One electron on the bare nuclei of C₆H₄ (SMILES C#C/C=C/C#C)

The 10 nuclei of C₆H₄ are fixed by this idealized Z-matrix, in bohr and degrees:
C1
C2 C1 2.25
C3 C2 2.7 C1 180
C4 C3 2.55 C2 121
C5 C4 2.7 C3 121 C2 180
C6 C5 2.25 C4 180
H7 C1 2 C2 180
H8 C3 2.05 C2 118 C4 180
H9 C4 2.05 C3 121 C2 0
H10 C6 2 C5 180
One nonrelativistic electron in ℝ³ has H = −½Δ − Σ Zᵢ/rᵢ in atomic units. We enclose the deepest levels of this ion, C₆H₄³⁹⁺.

Bounds are rounded outwards (lower ones down, upper ones up). Percentages come from the printed numbers.

Near a nucleus Z, the other 9 attract by Φ + U₁ + U₂ + …, where the multipole Uₗ has the angular mean square (Mₗrˡ)²/(2l+1), so M₁ is the field. Its 1s level should be near e = −Z²/2 − Φ. Distances are shown rounded, but all sums use them unrounded.
C1 and C6: Φ = 6/2.25 + 6/4.95 + 6/6.63 + 6/9.23 + 6/11.4 + 1/2 + 1/6.18 + 1/6.64 + 1/13.4 ≈ 6.846, so e ≈ −24.846. The fields at C1, 1.2 from C2, 0.25 from H7, 0.24 from C3, 0.14 from C4 and 5 more, combine to M₁ = 1.47; M₂ = 0.735 and M₃ = 0.185.
C2 and C5: Φ = 6/2.25 + 6/2.7 + 6/4.57 + 6/7.06 + 6/9.23 + 1/4.25 + 1/4.09 + 1/5.03 + 1/11.2 ≈ 8.470, so e ≈ −26.470. The fields at C2, 1.2 from C1, 0.82 from C3, 0.29 from C4, 0.12 from C5 and 5 more, combine to M₁ = 0.223; M₂ = 0.921 and M₃ = 0.116.
C3 and C4: Φ = 6/4.95 + 6/2.7 + 6/2.55 + 6/4.57 + 6/6.63 + 1/6.95 + 1/2.05 + 1/4.01 + 1/8.55 ≈ 9.003, so e ≈ −27.003. The fields at C3, 0.92 from C4, 0.82 from C2, 0.29 from C5, 0.24 from C1 and 5 more, combine to M₁ = 0.835; M₂ = 0.549 and M₃ = 0.259.

Cutting space into disjoint balls and their exterior, with Neumann conditions, lowers every level. For a nucleus alone in a ball of radius d, the slopes of hydrogen's regular s and p solutions at Zd give floors, in units of Z²: C (d = 0.9) has its first two levels above −0.504×36 and −0.183×36; H (d = 0.6) has no level under −2.557. In C3's ball the others attract by at most Σ Z/(distance − 0.9) ≈ 6/4.05 + 6/1.8 + 6/1.65 + 6/3.67 + 6/5.73 + 1/6.05 + 1/1.15 + 1/3.11 + 1/7.65, which rounds up to 12.7. The exterior's potential is harmonic, so it is lowest on some ball's surface. For each ball, here are that attraction, the floors under its first two levels, and the floor under the potential on its surface.
ball | others | first | second | surface
C1, C6 | 9.7 | −27.9 | −16.3 | −16.4
C2, C5 | 12.1 | −30.3 | −18.7 | −18.8
C3, C4 | 12.7 | −30.9 | −19.3 | −19.4
H8 (the worst H) | 11.5 | −14.1 | – | −13.2
So at most 6 levels lie under ρ = −19.4, set by C3's surface, and the ground energy is at least −30.9, against −800 for the united atom.

With that count, Temple's lower bound lies about σ²/(−19.4 − e) under the energy of a trial function with variance σ². A plain 1s has σ² ≈ M₁²/Z² + 9M₂²/2Z⁴ + 45M₃²/Z⁶. The factor 1 + Σ Uₗ(1/(lZ²) + r/((l+1)Z)), over l ≤ L, cancels those multipoles and gains about 9M₁²/4Z⁴ + 15M₂²/2Z⁶ + 525M₃²/8Z⁸.
C1 and C6: σ² ≈ 1.47²/36 + 0.735²/288 + 0.185²/1037 ≈ 0.062, and with every remainder bounded it is at most 0.063, costing 0.063/5.45 = 0.012. Polarizing gains 0.0038 + 8.7×10⁻⁵ + 1.3×10⁻⁶, and leaves σ² ≤ 0.0028, 0.00028, 0.00021 for L = 1, 2, 3.
C2 and C5: σ² ≈ 0.223²/36 + 0.921²/288 + 0.116²/1037 ≈ 0.0043, and with every remainder bounded it is at most 0.0045, costing 0.0045/7.07 = 0.00064. Polarizing gains 8.6×10⁻⁵ + 0.00014 + 5.3×10⁻⁷, and leaves σ² ≤ 0.0031, 4.3×10⁻⁵, 2.9×10⁻⁵ for L = 1, 2, 3.
C3 and C4: σ² ≈ 0.835²/36 + 0.549²/288 + 0.259²/1037 ≈ 0.020, and with every remainder bounded it is at most 0.021, costing 0.021/7.60 = 0.0028. Polarizing gains 0.0012 + 4.8×10⁻⁵ + 2.6×10⁻⁶, and leaves σ² ≤ 0.0013, 0.00012, 2.5×10⁻⁵ for L = 1, 2, 3.

Lehmann's method treats the 6 functions together: if (H−λ)(H−ρ) is negative on the span of m of them, m levels lie between λ and ρ. Terms between sites are bounded by Cauchy–Schwarz. This and Ritz's upper bounds take 0.7 s of interval arithmetic. The table has each level's enclosure without polarization, its widths before rounding as L grows, and the best enclosure.
level | near | L=0 | widths at L=1, 2, 3 | best | width/Φ
1 | C3/C4 | [−27.0066, −27.0026] | 0.001, 0.001, 0.001 | [−27.0049, −27.0039] | 0.01%
2 | C3/C4 | [−27.0054, −27.0015] | 0.001, 0.001, 0.001 | [−27.0040, −27.0029] | 0.01%
3 | C2/C5 | [−26.47106, −26.47041] | 0.0004, 1×10⁻⁵, 8×10⁻⁶ | [−26.470646, −26.470637] | 0.0001%
4 | C2/C5 | [−26.47106, −26.47041] | 0.0004, 1×10⁻⁵, 8×10⁻⁶ | [−26.470646, −26.470637] | 0.0001%
5 | C1/C6 | [−24.858, −24.845] | 0.0005, 6×10⁻⁵, 4×10⁻⁵ | [−24.84976, −24.84971] | 0.0007%
6 | C1/C6 | [−24.858, −24.845] | 0.0005, 6×10⁻⁵, 4×10⁻⁵ | [−24.84976, −24.84971] | 0.0007%

C3 and C4, 2.55 apart, have an element of H − e of at most 0.0010 between their functions, which limits the widths more than σ² does. Levels 1 and 2 aren't resolved, and differ by at most 0.0020. The C levels spread over at least 2.15, from C3/C4 up to C1/C6. The balls' −30.9 was 14% too low.